The best shape of cluster for the extended Hubbard model on the Lieb lattice at n = 1

Spin-½ electrons move on an infinite two-dimensional lattice with sites A, B and C in each cell. Each cell's bonds, with the far end's cell offset in brackets, are A–B, A–C, B–A(1,0), C–A(0,1). Coordination numbers are 4 for A, and 2 for B and C.

  H = Σ_bonds [−t T_ij + V q_i q_j] + Σ_sites (U/2) q_i²,

with T_ij = Σ_σ (c†_iσ c_jσ + h.c.) and q_i = n_i − 1. Here t = 1, V = 0.5 and U = 2. There is n = 1 electron per site, and e is the ground-state energy per site.

Which of these clusters of five sites gives the highest lower bound on e? Sites are named by position, so B10 is site B of cell (1,0).
  (a) A00 B00 C00 A01 A10
  (b) A00 B00 C00 A01 B01
  (c) A01 B01 C10 A11 C11
  (d) B01 C10 A11 B11 C11

Bounds are rounded outwards (lower ones down, upper ones up). Gaps come from the printed numbers.

Averaging a ground state over the lattice's symmetries keeps its energy and gives equivalent terms equal means. The equivalent sites are B ~ C. So if a cluster operator h has the same total coefficient, for each type of term, as one cell of H, then 3e = ⟨h⟩, which is at least the lowest level λ of h over all sectors of particle number and Sᶻ. Particle–hole symmetry makes a chemical potential unnecessary. A cluster's means refer to the lowest state of h, or to a mixture if there are several. A cell has four bonds, so with the sites numbered as listed, equal weights are:
cluster | bonds | shape | weight of a bond | of a site (A, B)
(a) | 12 13 25 34 | path | 1 | 1/3, 1
(b) | 12 13 34 45 | path | 1 | 1/2, 2/3
(c) | 12 24 34 45 | tree | 1 | 1/2, 2/3
(d) | 13 23 34 35 | star | 1 | 1, 1/2

Upper bounds come from trial states. Uncorrelated sites, filled at random so as to minimize just the on-site terms, have energy 0. A Hartree–Fock state (local spins up to 0.30, a net spin of 0.17 per site) gives e ≤ −0.9560. Separate strips holding 15/16 of the bonds, in matrix-product states of bond dimension 50, give e ≤ −0.8071. A gap is the distance from a lower bound to −0.9560, relative to the energy 0.9560 gained over the uncorrelated sites.

N lists the particle numbers in one optimal mixture, with uncertified probabilities.
cluster | equal weights | optimized weights | gap | N | seconds
(a) | −1.5248 | −1.4579 | 53% | 4 (0.13), 5 (0.74), 6 (0.13) | 0.1
(b) | −1.5487 | −1.4656 | 53% | 4 (0.037), 5 (0.927), 6 (0.036) | 0.1
(c) | −1.4846 | −1.2657 | 32% | 4 (0.10), 5 (0.80), 6 (0.10) | 0.2
(d) | −1.1189 | −1.1189 | 17% | 5 | <0.1

Cluster (d) is best either way. Reweighting helps (c) most, by 0.2189.

The weights of (b) round to
  h = −1.37(T_12 + T_45)/2 − 2.63(T_13 + T_34)/2 + (q_1² + q_4²)/2 − 0.07(q_2² + q_5²)/2 + 2.07 q_3² − 0.06(q_1 q_2 + q_4 q_5)/2 + 2.06(q_1 q_3 + q_3 q_4)/2.
With 0, 1, 2, … electrons the lowest levels are about 5.00, −0.11, −2.94, −3.72, −4.396, −4.397, −4.396, −3.72, −2.94, −0.11, 5.00. The proved minimum gives e ≥ −4.3966/3 ≥ −1.4656.

The weights of (c) round to
  h = −0.1 T_12 − 1.49 T_24 − 2.41(T_34 + T_45)/2 − 0.04 q_1² + 1.04 q_4² + 1.74 q_2² + 0.26(q_3² + q_5²)/2 + 0.84 q_1 q_2 + 0.71 q_2 q_4 + 0.45(q_3 q_4 + q_4 q_5)/2.
The levels are about 5.00, 0.41, −2.90, −3.70, −3.792, −3.798, −3.792, −3.70, −2.90, 0.41, 5.00. The proved minimum gives e ≥ −3.7983/3 = −1.2661. A separate certificate, not shown, has less rounded coefficients, and its own minimum over all particle numbers gives −1.2657.

For (d) the weights round to
  h = −4(T_13 + T_23 + T_34 + T_35)/4 + q_3² + 2(q_1² + q_2² + q_4² + q_5²)/4 + 2(q_1 q_3 + q_2 q_3 + q_3 q_4 + q_3 q_5)/4.
The levels are about 5.00, 0.76, −2.34, −2.66, −3.03, −3.357, −3.03, −2.66, −2.34, 0.76, 5.00. The proved minimum gives e ≥ −3.3566/3 ≥ −1.1189.

The gap 0.1629 of (d) splits among the terms of H by the difference of their uncertified means:
term | coefficient per site | mean in the bound | in the best trial state | part of the gap
T_ij | −4/3 | 0.9884 | 0.9390 | 0.066
q_i² on A | 1/3 | 0.4538 | 0.4770 | 0.008
q_i² on B and C | 2/3 | 0.1852 | 0.3157 | 0.087
q_i q_j | 2/3 | −0.1134 | −0.1102 | 0.002

Two shapes can share H, each adding its own λ. Pairing (d) with (a), (b) or (c) gains nothing at this precision.

Result: −1.1189 ≤ e ≤ −0.9560, a gap of 17%. The lower bound comes from cluster (d), as worked above.

With U and V tripled, the optimized bounds become (a) −0.9787, (b) −1.0022, (c) −0.8576 and (d) −0.7863, so the lead is unchanged.